Quantum Max Cut on a bipartite graph with 9 vertices and 17 edges, with weights

On 9 qubits, hᵢⱼ = (1 − SWAPᵢⱼ)/2 projects on a singlet. Bound the top eigenvalue λ of Σ w hᵢⱼ over the 17 edges:
w = 3 on 1–2, 2–3, 2–5, 3–6, 5–6, 6–7, 6–9
w = 2 on 2–8, 4–7, 4–9, 6–8
w = 1 on 1–6, 2–7, 2–9, 3–4, 4–5, 4–8

Bounds are rounded outwards (lower ones down, upper ones up). Percentages come from the printed bounds, and the share of λ that the cut achieves is rounded down.

Any state's score bounds λ from below. A maximum cut, {1,3,5,7,8,9} | {2,4,6}, takes every edge, and scores 35/2 as a product state. Singlets on the matching 2–5, 4–7, 6–9 leave 1/4 on the other edges, and score 8 + 27/4 = 14.75.

From above, a star of d edges has Σh ≤ (d+1)/2, so the positive parts of 2⟨h⟩ − 1 form a fractional matching. Its dual, yᵢ + yⱼ ≥ w with y = 3 on {2,6} and 2 on {4} (0 elsewhere), gives λ ≤ (35 + 8)/2 = 21.5.

Squares of Hermitian operators are nonnegative, and expand by h² = h and {hᵢⱼ, hᵢₖ} = (hᵢⱼ + hᵢₖ − hⱼₖ)/2.
  (2 − (h₁₂ + h₂₃ + h₂₅))² = 4 − 2(h₁₂ + h₂₃ + h₂₅) − 0.5(h₁₃ + h₁₅ + h₃₅), weight 23
  (4 − 2(h₁₂ + h₂₃ + h₂₅) − h₂₈)² = 16 − 7(h₁₂ + h₂₃ + h₂₅) − 4h₂₈ − 2(h₁₃ + h₁₅ + h₃₅) − (h₁₈ + h₃₈ + h₅₈), weight 8
  (8 − 3(h₁₂ + h₂₃ + h₂₅) − (h₂₇ + h₂₉) − 2h₂₈)² ≤ 64 − 24(h₁₂ + h₂₃ + h₂₅) − 9(h₂₇ + h₂₉) − 17h₂₈ (non-edges dropped), weight 34
  (3 − (h₃₄ + h₄₅ + h₄₇ + h₄₈ + h₄₉))² = 9 − 3(h₃₄ + h₄₅ + h₄₇ + h₄₈ + h₄₉) − 0.5(h₃₅ + h₃₇ + h₃₈ + h₃₉ + h₅₇ + h₅₈ + h₅₉ + h₇₈ + h₇₉ + h₈₉), weight 14
  (10 − 2(h₃₄ + h₄₅ + h₄₈) − 5(h₄₇ + h₄₉))² = 100 − 22(h₃₄ + h₄₅ + h₄₈) − 47.5(h₄₇ + h₄₉) − 2(h₃₅ + h₃₈ + h₅₈) − 5(h₃₇ + h₃₉ + h₅₇ + h₅₉ + h₇₈ + h₈₉) − 12.5h₇₉, weight 12
  (5 − 2(h₃₆ + h₅₆ + h₆₇ + h₆₉) − h₆₈)² = 25 − 9(h₃₆ + h₅₆ + h₆₇ + h₆₉) − 5h₆₈ − 2(h₃₅ + h₃₇ + h₃₉ + h₅₇ + h₅₉ + h₇₉) − (h₃₈ + h₅₈ + h₇₈ + h₈₉), weight 15
  (6 − (h₁₆ + h₆₈) − 2(h₃₆ + h₅₆ + h₆₇ + h₆₉))² ≤ 36 − 6.5(h₁₆ + h₆₈) − 12(h₃₆ + h₅₆ + h₆₇ + h₆₉) (non-edges dropped), weight 9
  (9 − h₁₆ − 3(h₃₆ + h₅₆ + h₆₇ + h₆₉) − 2h₆₈)² ≤ 81 − 10h₁₆ − 27(h₃₆ + h₅₆ + h₆₇ + h₆₉) − 19h₆₈ (non-edges dropped), weight 25
The weighted sum is ≥ 0, with constant 23×4 + 8×16 + 34×64 + 14×9 + 12×100 + 15×25 + 9×36 + 25×81 = 6446. Dropping non-edges, each coefficient of −h should reach 306w:
  1–2: 23×2 + 8×7 + 34×24 = 918
  1–6: 9×6.5 + 25×10 = 308.5
  2–3, 2–5: 23×2 + 8×7 + 34×24 = 918
  2–7, 2–9: 34×9 = 306
  2–8: 8×4 + 34×17 = 610, short by 2
  3–4, 4–5: 14×3 + 12×22 = 306
  3–6, 5–6: 15×9 + 9×12 + 25×27 = 918
  4–7, 4–9: 14×3 + 12×47.5 = 612
  4–8: 14×3 + 12×22 = 306
  6–7, 6–9: 15×9 + 9×12 + 25×27 = 918
  6–8: 15×5 + 9×6.5 + 25×19 = 608.5, short by 3.5
Since h ≤ 1, λ ≤ (6446 + 5.5)/306 < 21.0834.

Diagonalization certifies 20.84022 ≤ λ ≤ 20.84023. Measured from the lower end, the stars are 3.2% off and these squares 1.2%. At level k of a hierarchy, a semidefinite program finds the best sum of squares of degree-k polynomials in Paulis or swaps:
  Pauli level 1 (23 moments): λ ≤ 35.0001, 68% off
  swap level 1 (190 moments): λ ≤ 20.8630, 0.11% off
  Pauli level 2 (190 moments): λ ≤ 20.8507, 0.050% off
  swap level 1 plus products of two edges (529 moments, 0.6 s): λ ≤ 20.84023, <0.001% off

Uncertified ⟨h⟩ at swap level 1 (in brackets, the top eigenstate), for one edge of each symmetry class: 0.64 (0.64) on 1–2, 0.48 (0.49) on 1–6, 0.62 (0.62) on 2–3, 0.48 (0.49) on 2–7, 0.55 (0.56) on 2–8, 0.54 (0.54) on 3–4, 0.61 (0.60) on 3–6, 0.67 (0.66) on 4–7, 0.55 (0.55) on 4–8, 0.60 (0.60) on 6–7, 0.54 (0.55) on 6–8.

Total spin 9/2 scores 0. For each lower total spin S, the top eigenvalue, and its bound from swap level 1 with ⟨hS²⟩ = S(S+1)⟨h⟩ imposed:
  S = 7/2, irrep [8,1], dimension 9 − 1 = 8: 9.837; bound 9.838
  S = 5/2, irrep [7,2], dimension 36 − 9 = 27: 17.023; bound 17.059
  S = 3/2, irrep [6,3], dimension 84 − 36 = 48: 20.840; bound 20.859
  S = 1/2, irrep [5,4], dimension 126 − 84 = 42: 18.975; bound 19.028
Only S = 3/2 has a bound reaching λ.

By the printed squares alone, the cut achieves 17.5/21.0834 ≥ 83.0% of λ.